LiHe₃⁸⁺ as an even chain, lowest π state: a lower bound from the local energy of a combination of Slater functions

An electron moves around these fixed nuclei, with positions (x, y, z) in bohr:
  1: charge 3 at (0, 0, −1.13)
  2: charge 2 at (0, 0, 0.07)
  3: charge 2 at (0, 0, 1.27)
  4: charge 2 at (0, 0, 2.47)
E is the lowest level that is odd in x. In atomic units, without the constant repulsion between the nuclei, H = −∇²/2 + V, where V is the sum over the nuclei of −(charge)/(distance from the nucleus). The lowest such state is χ = x times a positive function, as it has no nodes beyond those that its symmetry forces. Since ∇²χ = 0, ∇²(χf) = χΔf, where Δf = ∇²f + 2∇χ·∇f/χ.
A variational calculation with many Gaussians gives E ≈ −4.218 (computed). The task is to prove a lower bound without a basis set.

Terms that are alike share a coefficient, and are written as sums:
  Σ is over all the nuclei
  Σ_A is over nucleus 1
  Σ_D is over nucleus 4
  Σ_K is over the pair (1, 2), 1.2 apart
  Σ_M is over the pair (3, 4), 1.2 apart
Inside a sum, a is the electron's distance from the first nucleus and b from the second. So |∇a| = 1 and Δa = 4/a, and c = ∇a·∇b is the cosine of the angle between the directions to the two nuclei. Also r² = x² + y² + z².

For a positive function P, which may have cusps but no kink across a surface, the local energy of φ = χP is
  W = Hφ/φ = V − ΔP/(2P).
For any state ψ of this symmetry, integration by parts gives ⟨ψ|H − W|ψ⟩ = ∫|∇ψ − ψ∇φ/φ|²/2 ≥ 0, so E ≥ inf W (Barta's inequality). If P is a linear combination of fixed functions, W ≥ a given bound is one linear constraint on the coefficients for each point, so the best bound comes from linear programs, and needs no integrals. Only a few constraints are active. Adding a multiple of f to P changes W at the rate ((V − W)f − Δf/2)/P. The sum of these rates, weighted by the active constraints' Lagrange multipliers, is the rate at which the best bound starts to change, so it gives the coefficient's sign. The exception is an f that outgrows P far away, as a negative coefficient would then make P negative. Limits are for ε → 0⁺. Where W diverges, the constraint is that its leading coefficient is not negative, and the rates are those of that coefficient. The rates use the printed coefficients. Multipliers and optimized values are only computed. The multipliers add up to 1, apart from those where W diverges, and negligible ones are left out. “Proved” means that P > 0 and W ≥ the bound were verified for all configurations by interval arithmetic on boxes, with 1/r as a coordinate far away, and with each pole bounded through its coefficient. Proved bounds are rounded down, and the gaps and their percentages come from the bounds and E as printed.

Far away, W tends to −k²/2 if P falls off as exp(−kr), so the bound can only approach E if k ≤ √(−2E) ≈ 2.90. Start with equal orbitals on all the nuclei, P = Σ(exp(−2.7a)). At a nucleus, W has a pole with coefficient 5.4/P minus the charge. For one nucleus of each kind:
  nucleus 1: P ≈ 1.041, coefficient 2.187
  nucleus 2: P ≈ 1.080, coefficient 3.000
  nucleus 3: P ≈ 1.080, coefficient 3.000
  nucleus 4: P ≈ 1.041, coefficient 3.187
No pole is negative, and E ≥ −5.08 is proved, which leaves a gap of 0.86 to the computed E. W is lowest at (1.2, 0, 0.6), 1.3 from nucleus 2, which is constraint (1).

Each new term comes from a scan of simple ones, with exponents and constants sized from the variational calculation. Every candidate in turn is added, with all the coefficients roughly optimized, and is set aside if that fails or makes them very large. One of the rest is picked by how close its bound comes to the computed E, with a penalty for a long formula. The other candidates shown are sampled afterwards, favouring those that gain, but leaving out any that beat it or nearly tie. Pairs of the candidates shown are tried too, though some may be skipped. A pair is kept only if it looks clearly better than those tried that include the term picked and have no tiny coefficient. These tries are reported only when they are adopted.

Round 1. About 120 candidates are tried for a term βf, including these:
  f = Σ_K(exp(−2a − 2b)), Δf = Σ_K((−8/a − 8/b + 8 + 8c) exp(−2a − 2b)).
  f = Σ_M((a + b)² exp(−1.35a − 1.35b)), Δf = Σ_M((8(a + b)/a − 5.4(a + b)²/a + 8(a + b)/b − 5.4(a + b)²/b + 4(1 + c) − 10.8(1 + c)(a + b) + 3.645(1 + c)(a + b)²) exp(−1.35a − 1.35b)). It outgrows P far away, so β ≥ 0.
  f = exp(−2.7√(1 + r²)), Δf = (7.29r²/(1 + r²) + 2.7r²/((1 + r²)√(1 + r²)) − 13.5/√(1 + r²)) exp(−2.7√(1 + r²)).
  f = Σ_K(exp(−5a − 5b)), Δf = Σ_K((−20/a − 20/b + 50 + 50c) exp(−5a − 5b)).
With all the coefficients optimized again:
  f | rate at (1) | best β | bound
  Σ_K(exp(−2a − 2b)) | −0.049 | no gain (meaning under about 1% of what is left to gain)
  Σ_M((a + b)² exp(−1.35a − 1.35b)) | 1.3 | 0.046 | −5.03
  exp(−2.7√(1 + r²)) | 0.17 | 0.99 | −4.95
  Σ_K(exp(−5a − 5b)) | −0.000022 | no gain
Keep exp(−2.7√(1 + r²)), so that P = Σ(exp(−2.7a)) + β exp(−2.7√(1 + r²)).
With β = 1, E ≥ −4.95 is proved, which leaves a gap of 0.73.
At the optimum, the active constraints are:
  (1) (0, 0, −0.56), 0.57 from nucleus 1: multiplier 0.62
  (2) (1.23, 0, 0.74), 1.3 from nucleus 3: multiplier 0.38

Round 2. About 120 candidates are tried for a term γf, including these:
  f = z² exp(−2.7√(1 + r²))/(1 + r²), Δf = (2/(1 + r²) − 24.3z²/((1 + r²)√(1 + r²)) − 18z²/(1 + r²)² + 7.29r²z²/(1 + r²)² + 13.5r²z²/((1 + r²)²√(1 + r²)) + 8r²z²/(1 + r²)³) exp(−2.7√(1 + r²)).
  f = Σ_A(exp(−4a)), Δf = Σ_A((16 − 16/a) exp(−4a)).
  f = Σ_D(a² exp(−2.7a)), Δf = Σ_D((10 − 21.6a + 7.29a²) exp(−2.7a)). It outgrows P far away, so γ ≥ 0.
  f = Σ_K(ab exp(−1.35a − 1.35b)), Δf = Σ_K((4a/b + 4b/a − 2.7a(3 + c) − 2.7b(3 + c) + 2c + 3.645ab(1 + c)) exp(−1.35a − 1.35b)). It outgrows P far away, so γ ≥ 0.
  f = Σ_K((b − a) exp(−2.7b)), Δf = Σ_K((−4/a + 4/b − 10.8(b − a)/b + 5.4(c − 1) + 7.29(b − a)) exp(−2.7b)).
  f = Σ_D(a exp(−4a)), Δf = Σ_D((4/a − 24 + 16a) exp(−4a)).
With all the coefficients optimized again:
  f | rates at (1), (2) | weighted sum | best γ | bound
  z² exp(−2.7√(1 + r²))/(1 + r²) | 0.14, 0.046 | 0.10 | 11 | −4.70
  Σ_A(exp(−4a)) | 0.18, −0.0094 | 0.11 | 0.43 | −4.93
  Σ_D(a² exp(−2.7a)) | −0.034, 0.017 | −0.015 | no gain
  Σ_K(ab exp(−1.35a − 1.35b)) | −0.73, 0.25 | −0.36 | no gain
  Σ_K((b − a) exp(−2.7b)) | 2.3, −0.063 | 1.4 | 0.20 | −4.84
  Σ_D(a exp(−4a)) | −0.00035, −0.021 | −0.0082 | −2.4 | −4.93
Keep z² exp(−2.7√(1 + r²))/(1 + r²), so that P = Σ(exp(−2.7a)) + β exp(−2.7√(1 + r²)) + γz² exp(−2.7√(1 + r²))/(1 + r²).
With γ = 10 and β = 6, E ≥ −4.72 is proved, which leaves a gap of 0.50.
At the optimum, the active constraints are:
  (1) (1.22, 0, 1.66), 1.3 from nucleus 3: multiplier 0.81
  (2) (1.6, 0, 0.1), 1.6 from nucleus 2: multiplier 0.19

Round 3. So far k = 2.7. Try other values in P = Σ(exp(−ka)) + β exp(−k√(1 + r²)) + γz² exp(−k√(1 + r²))/(1 + r²), optimizing the coefficients for each:
  k = 2: −5.14
  k = 2.3: −4.82
  k = 2.5: −4.65
  k = 2.7: −4.70
  k = 2.9: −4.97
Keep k = 2.5, so that P = Σ(exp(−2.5a)) + β exp(−2.5√(1 + r²)) + γz² exp(−2.5√(1 + r²))/(1 + r²).
With γ = 7 and β = 3.5, E ≥ −4.66 is proved, which leaves a gap of 0.44.
At the optimum, the active constraints are:
  (1) (1.1, 0, 0), 1.1 from nucleus 2: multiplier 0.54
  (2) (0, 0, −0.68), 0.45 from nucleus 1: multiplier 0.46

Round 4. About 120 candidates are tried for a term δf, including these:
  f = Σ_K((a − b) exp(−2.5a)), Δf = Σ_K((4/a − 4/b − 15 + 10b/a + 6.25a − 6.25b + 5c) exp(−2.5a)).
  f = r² exp(−2.5√(3 + r²)), Δf = (10 + 6.25r⁴/(3 + r²) + 2.5r⁴/((3 + r²)√(3 + r²)) − 22.5r²/√(3 + r²)) exp(−2.5√(3 + r²)). It outgrows P far away, so δ ≥ 0.
  f = Σ_K((b − a) exp(−2.5b)), Δf = Σ_K((−4/a + 4/b − 15 + 10a/b − 6.25a + 6.25b + 5c) exp(−2.5b)).
  f = Σ_K(exp(−5a − 5b)).
  f = Σ_K(a exp(−2.5b)), Δf = Σ_K((4/a − 10a/b + 6.25a − 5c) exp(−2.5b)). It outgrows P far away, so δ ≥ 0.
With all the coefficients optimized again:
  f | rates at (1), (2) | weighted sum | best δ | bound
  Σ_K((a − b) exp(−2.5a)) | 0.10, 1.2 | 0.61 | 0.32 | −4.51
  r² exp(−2.5√(3 + r²)) | −0.028, −0.067 | −0.046 | no gain
  Σ_K((b − a) exp(−2.5b)) | 0.044, 1.2 | 0.58 | 0.28 | −4.50
  Σ_K(exp(−5a − 5b)) | −0.00022, 0.095 | 0.044 | 5.6 | −4.51
  Σ_K(a exp(−2.5b)) | 0.35, −1.6 | −0.55 | no gain
Keep Σ_K((b − a) exp(−2.5b)), so that P = Σ(exp(−2.5a)) + β exp(−2.5√(1 + r²)) + γz² exp(−2.5√(1 + r²))/(1 + r²) + δ Σ_K((b − a) exp(−2.5b)).
With δ = 0.28, γ = 5.3 and β = 3.9, E ≥ −4.51 is proved, which leaves a gap of 0.29.

So far, P = Σ(exp(−2.5a)) + 3.9 exp(−2.5√(1 + r²)) + 5.3z² exp(−2.5√(1 + r²))/(1 + r²) + 0.28 Σ_K((b − a) exp(−2.5b))
gives E ≥ −4.51. The gap is 6.9% of the binding energy, −E.

The search went further. Those steps are left out, as each gained little or was not proved, but they did lead to a better bound. The best one proved is E ≥ −4.45, which leaves a gap of 0.23, and comes from
  P = Σ(exp(−2.5a)) + 3.44 exp(−2.5√(1 + r²)) + 14z² exp(−2.5√(1 + r²))/(1 + r²) + 0.49 Σ_K((b − a) exp(−2.5b)) + 0.15 Σ_K(a² exp(−2.5b)) − 40z² exp(−4√(1 + r²)).